Is there a gap in a qubit chain with the moves 0001 ↔ 0100 and 0011 ↔ 0110?

Each site of an infinite chain has the states |0⟩, |1⟩, and H = Σhᵢ, where hᵢ acts on 4 consecutive sites as P₁ + 2P₂ + P₃, with orthogonal projectors on
P₁: |0001⟩ − 3|0100⟩
P₂: |0011⟩ − |0110⟩
P₃: the span of |0010⟩, |0101⟩, |1011⟩
Bound Δ, the infimum of the positive spectrum over all finite defects and domain walls between zero-energy states.

All bounds are rounded outwards (lower ones down, upper ones up). The percentage width comes from the printed bounds, as does the percentage after “at least”, which is rounded down.

The moves conserve the count N(1). Up to period 3, the repeating patterns on which no term acts are 0 and 1.

Upper bounds. H maps a finite defect in such patterns only to other shapes and positions of it, and any positive level among these is at least Δ (z is the Bloch phase per step, tried at ±1). A search of hundreds of defects for low levels gave these examples:
- …000 1 000… only hops, in steps of 2. On it 10H = 20 − 3z − 3z⁻¹. At z = 1 this is 7/5.
- …111 00 111… and …111 0110 111… form a closed class, which stays in place. On it H = [[1,−1], [−1,3]]. Here the lowest level is 2 − √2 ≤ 0.5858.
- …111 000 111… belongs to a closed class of 7 shapes, which stays in place. Here the lowest level is at most 0.5235.
- …000 11 000… reaches more than 1000 shapes. Keeping 3, 10, 40, 200, 1000 of them, always adding the narrowest neighbour (widths up to 6, 20, 80, 400, 2000), and minimizing ⟨H²⟩/⟨H⟩, which ignores zero modes, gives Δ ≤ 0.0766, 0.07588, 0.07588, 0.07588, 0.07588, the last at z = 1.

On 5 sites, h₁+h₂ splits the strings on which it acts into connected classes:
00001 00100: [[1,−3], [−3,19]]/10, characteristic polynomial 10x² − 20x + 1, eigenvalues (10 − 3√10)/10, (10 + 3√10)/10
00010 01000: [[11,−3], [−3,9]]/10, characteristic polynomial 10x² − 20x + 9, eigenvalues (10 − √10)/10, (10 + √10)/10
00011 00110 01001 01100: [[11,−10,−3,0], [−10,20,0,−10], [−3,0,9,0], [0,−10,0,10]]/10, characteristic polynomial x(10x³ − 50x² + 69x − 28), eigenvalues 0, 0.765, 1.21, 3.02
00101 (and 1 more with this spectrum): 2
00111 01101: [[1,−1], [−1,1]], eigenvalues 0, 2
01010 (and 4 more with this spectrum): 1
10001 10100: [[1,−3], [−3,9]]/10, eigenvalues 0, 1
10011 10110: [[1,−1], [−1,2]], characteristic polynomial x² − 3x + 1, eigenvalues (3 − √5)/2, (3 + √5)/2

On 7 sites, h₁+h₂+h₃+h₄ has these lowest classes:
0000001 0000100 0010000: [[1,−3,0], [−3,20,−3], [0,−3,19]]/10, characteristic polynomial 100x³ − 400x² + 401x − 20, eigenvalues 0.0526, 1.67, 2.28
the 9 strings connected to 0000011: eigenvalues 0.0348, 0.405, 0.880, 1.39, …
the 9 strings connected to 0000111: eigenvalues 0.0298, 0.336, 0.676, 1.98, …
1000001 1000100 1010000: [[1,−3,0], [−3,20,−3], [0,−3,9]]/10, characteristic polynomial 100x³ − 300x² + 191x − 9, eigenvalues 0.0512, 0.830, 2.12
1000011 1000110 1001001 1001100 1010010 1011000: [[11,−10,−3,0,0,0], [−10,21,0,−10,−3,0], [−3,0,19,0,0,0], [0,−10,0,20,0,−10], [0,−3,0,0,19,0], [0,0,0,−10,0,20]]/10, characteristic polynomial (x − 1)(100x⁵ − 1000x⁴ + 3690x³ − 6070x² + 4029x − 497), eigenvalues 0.157, 1, 1.81, 1.96, …
1100001 1100100: [[1,−3], [−3,19]]/10, characteristic polynomial 10x² − 20x + 1, eigenvalues (10 − 3√10)/10, (10 + 3√10)/10
1100011 1100110 1101001 1101100: [[11,−10,−3,0], [−10,20,0,−10], [−3,0,9,0], [0,−10,0,20]]/10, characteristic polynomial 10x⁴ − 60x³ + 109x² − 67x + 9, eigenvalues 0.184, 0.915, 1.64, 3.26

Lower bounds. Let εₘ be the least nonzero level of m consecutive terms with open ends. Terms more than 3 apart commute, so their products are ≥ 0, and ‖h‖ ≤ 2. Squaring the block and adding its translates, as Knabe did, then gives Δ ≥ (mεₘ − 3² × 2)/(m − 3), which no length below makes positive. More flexibly, a semidefinite program makes Σᵢⱼhᵢhⱼ/(m − |i − j|) − γΣhᵢ/m + Y⊗1 − 1⊗Y ≥ 0 on the block, where Y acts on the excited states of m − 1 terms, within each class of strings that they connect. Over all translates Y cancels and only distant products are missing, so H² ≥ γH and Δ ≥ γ.
m | largest matrix | εₘ ≥ | in the class of | unknowns in Y | γ | seconds
4 | 9 | 0.0298 | 0000111 | 91 | fails (≈ −0.30) | 0.09
5 | 17 | 0.0411 | 00000011 | 288 | 0.0588 | 0.5
6 | 33 | 0.0451 | 000000011 | 896 | 0.0699 | 1
7 | 57 | 0.0479 | 0000000011 | 2875 | 0.07545 | 7
8 | 96 | 0.0501 | 00000000011 | – | not run | 0.3
9 | 181 | 0.0511 | 011111000001 | – | not run | 0.6

What mattered at m = 6. Each version of that inequality is limited by a worst block state (uncertified), whose products at distance 0, 1, … add up to about the best γ, in units of its energy. With Y = 0 it has 35, ≈0, <1, 63, 1, 1% of its energy on successive terms, whereas Y forces equal shares.
version | % of its energy in the leading parts of h | products by distance | γ
Y = 0 | P₁: 56, P₂: 36, P₃: 8 | 1.357, −0.025, −0.054, −1.837, 0.007, 0.015 | none
no products beyond distance 3 | P₁: 79, P₃: 21 | 1.000, −0.300, −0.577, −0.230 | none
full | P₁: 83, P₃: 17 | 1.0000, −0.3264, −0.5193, −0.2336, 0.1454, 0.0038 | 0.0699

So 0.07545 ≤ Δ ≤ 0.07588, a width of 0.57% of the upper bound. The level ε₉ ≤ 0.0512, with ≈0, ≈0, ≈0, ≈0, ≈0, ≈0, ≈0, 50, 50% of its energy on successive terms (averaged over its degenerate states), lies at least 32% below Δ: the ends put it inside the bulk gap.